Moment hierarchy for the spin-1/2 XY model on the J₁–J₂ square lattice, J = (1, 0.6)

Spins 1/2 with Pauli matrices X, Y, Z sit on the infinite J₁–J₂ square lattice. Its 2D cell has one site (A), and A(1,0) is A shifted by (1,0) cells. Each cell's four bonds form two symmetry classes:
class 1, J₁ = 1: A–A(1,0), A–A(0,1) (first neighbours, making a connected net)
class 2, J₂ = 0.6: A–A(1,1), A–A(1,−1) (second neighbours, making separate nets)
H = Σ J (XᵢXⱼ + YᵢYⱼ) counts each bond once. Bound the ground-state energy per site, e.

Bounds and proved ranges are rounded outwards (lower ends down, upper ends up). Gaps and percentages come from the printed numbers.

Let t₁, t₂ be the means of ⟨XX + YY⟩ over each class. Then e = 2t₁ + 1.2 t₂. Averaged over spin rotations about z, a bond has ⟨XX⟩ = ⟨YY⟩ = t/2. Squares give a first bound. Products are symmetrized, so that anticommuting strings cancel, and a string outside H is bounded by ±1.
Call A site 0 and A(1,0), A(−1,0), A(0,1), A(0,−1), A(1,1), A(1,−1), A(−1,1), A(−1,−1) sites 1 to 8, with T₁ = X₀X₁+X₀X₂+X₀X₃+X₀X₄+Y₀Y₁+Y₀Y₂+Y₀Y₃+Y₀Y₄ and T₂ = X₀X₅+X₀X₆+X₀X₇+X₀X₈+Y₀Y₅+Y₀Y₆+Y₀Y₇+Y₀Y₈. For V = 5.98 + T₁ + 0.54 T₂,
  0 ≤ V² = 35.7604 + 11.96 T₁ + 6.4584 T₂ + T₁² + 1.08 T₁T₂ + 0.2916 T₂².
On average T₁ = 4t₁, T₂ = 4t₂, T₁² ≤ 24 + 8t₂, T₁T₂ ≤ 16 + 8t₁ and T₂² ≤ 40, so 56.48 t₁ + 33.8336 t₂ ≥ −88.7044.
Multiplying by 0.03541 gives e ≥ −3.14103 + R, with the remainder R = 0.00005 t₁ + 0.00196 t₂ (rounded away from zero). Since t₁ ≥ −2 and t₂ ≥ −2, R ≥ −0.00402. So e ≥ −3.1451.

Any state bounds e from above. These repeat a unit along the given cell vectors, perhaps with commuting or disjoint gates on top, so that interval arithmetic can evaluate them on the infinite lattice.
optimized unit | repeated by | e ≤
two unentangled spins | (1,0) (0,2) | −1.2 + 10⁻⁶
two spins with 8 commuting gates exp(−iθSᶻSᶻ), one a bond, in local axes | (1,0) (0,2) | −1.4089
one 16-site cluster | (4,0) (0,4) | −1.3744
one 16-site cluster joined by three 4-site gates | (4,0) (0,4) | −1.4225

The matrix ⟨P†Q⟩ over any list of operators is positive semidefinite in every state. A ground state averaged over symmetries keeps its energy, so entries can be equated under translations and 8 point operations, and many vanish or coincide by spin symmetries and time reversal. Optimizing over the remaining entries, or moments, is a semidefinite program, whose dual certificate is verified in interval arithmetic. The list is centred on A, with 1 included, and reach is the sum of an operator's sites' distances from the centre, in bonds. For example, with A, A(1,0), A(1,1), A(−1,0) as sites 0 to 3, the matrix's real part includes
P \ Q | X₀ | X₁ | X₂ | iZ₀Y₂ | iZ₀Y₃
X₀ | 1 | (1/2)t₁ | (1/2)t₂ | (1/2)t₂ | (1/2)t₁
X₁ | (1/2)t₁ | 1 | (1/2)t₁ | 0 | 0
X₂ | (1/2)t₂ | (1/2)t₁ | 1 | −⟨Z₀Z₂⟩ | 0
iZ₀Y₂ | (1/2)t₂ | 0 | −⟨Z₀Z₂⟩ | 1 | ⟨Y₂Y₃⟩
iZ₀Y₃ | (1/2)t₁ | 0 | 0 | ⟨Y₂Y₃⟩ | 1

rung | operators added (how many) | moments | e ≥ | relative gap to −1.4225 | uncertified t₁, t₂ | seconds
1 | X, Y, Z to reach 1 (27); H's own bond strings to reach 1 (16) | 10 | −1.8474 | 30% | −0.21, −1.20 | <0.1
2 | X, Y, Z to reach 6 (507); H's own bond strings to reach 4 (144) | 330 | −1.8474 | 30% | −0.21, −1.20 | 0.7
3 | other Pauli strings on bonds to reach 2 (140) | 450 | −1.5451 | 8.6% | −0.32, −0.76 | 2
4 | products of spins two steps apart to reach 2 (288) | 1061 | −1.5242 | 7.1% | −0.32, −0.73 | 4
5 | X, Y, Z to reach 7 (675); other Pauli strings on bonds to reach 4 (504); products of spins two steps apart to reach 3 (648) | 3007 | −1.5195 | 6.8% | −0.32, −0.73 | 19

Starting from rung 4's −1.5242, each group of operators is either dropped or extended by one shell, and the extensions' gains were used to choose rung 5:
operators | e ≥ if dropped | next reach (how many) | moments | e ≥ if extended
X, Y, Z | −1.6039 | 7 (675) | 1119 | −1.5212
H's own bond strings | −1.5242 | 5 (256) | 1464 | −1.5242
other Pauli strings on bonds | −1.6044 | 3 (364) | 1609 | −1.5220
products of spins two steps apart | −1.5451 | 3 (648) | 1885 | −1.5239
Dropping other Pauli strings on bonds costs most, 0.0802 or 79% of that rung's gap. Of the extensions that were run, that of X, Y, Z gains most, 0.003 or 2.9% of that rung's gap.

Rung 5 raises the −3.1451 worked out above to −1.5195, with a separate certificate that isn't printed. So −1.5195 ≤ e ≤ −1.4225, which is 0.2225 to 0.3195 below the unentangled state's −1.2. Diagonalizing 16 sites with periods (4,0) (0,4) gives an uncertified −1.5202, which the lower bound rules out for the infinite lattice. Minimizing and maximizing a mean under rung 4 and e ≤ −1.4225 bounds it too.
symmetry-averaged mean | rung 5, uncertified | best trial state | proved range
t₁ | −0.320 | −0.195 | −0.908 to −0.047
t₂ | −0.734 | −0.860 | −1.107 to 0.327
XX on A–A(2,0) (2 steps) | 0.350 | not run | 0.002 to 0.523
XX on A–A(2,1) (2 steps) | 0.059 | not run | −0.134 to 0.264
XX on A–A(3,0) (3 steps) | −0.089 | not run | −0.553 to 0.199
XX on A–A(3,1) (3 steps) | −0.287 | not run | −0.529 to 0.212
XX on A–A(4,0) (4 steps) | 0.300 | not run | not run

At other values of J₂, rung 4 and a state with commuting gates, its repeating unit and angles chosen afresh for each row, give these bounds, beside the rung's uncertified means:
J₂ | e ≥ | e ≤ | relative gap | t₁ | t₂ | XX on A–A(2,0)
0 | −2.2292 | −2.1709 | 2.7% | −1.11 | 0.93 | 0.44
0.2 | −1.8722 | −1.7962 | 4.2% | −1.10 | 0.84 | 0.40
0.4 | −1.5768 | −1.4430 | 9.3% | −1.02 | 0.59 | 0.28
0.8 | −1.9010 | −1.7983 | 5.7% | −0.13 | −1.03 | 0.44
1 | −2.3230 | −2.2109 | 5.1% | −0.09 | −1.07 | 0.46
1.4 | −3.1950 | −3.0563 | 4.5% | −0.06 | −1.10 | 0.47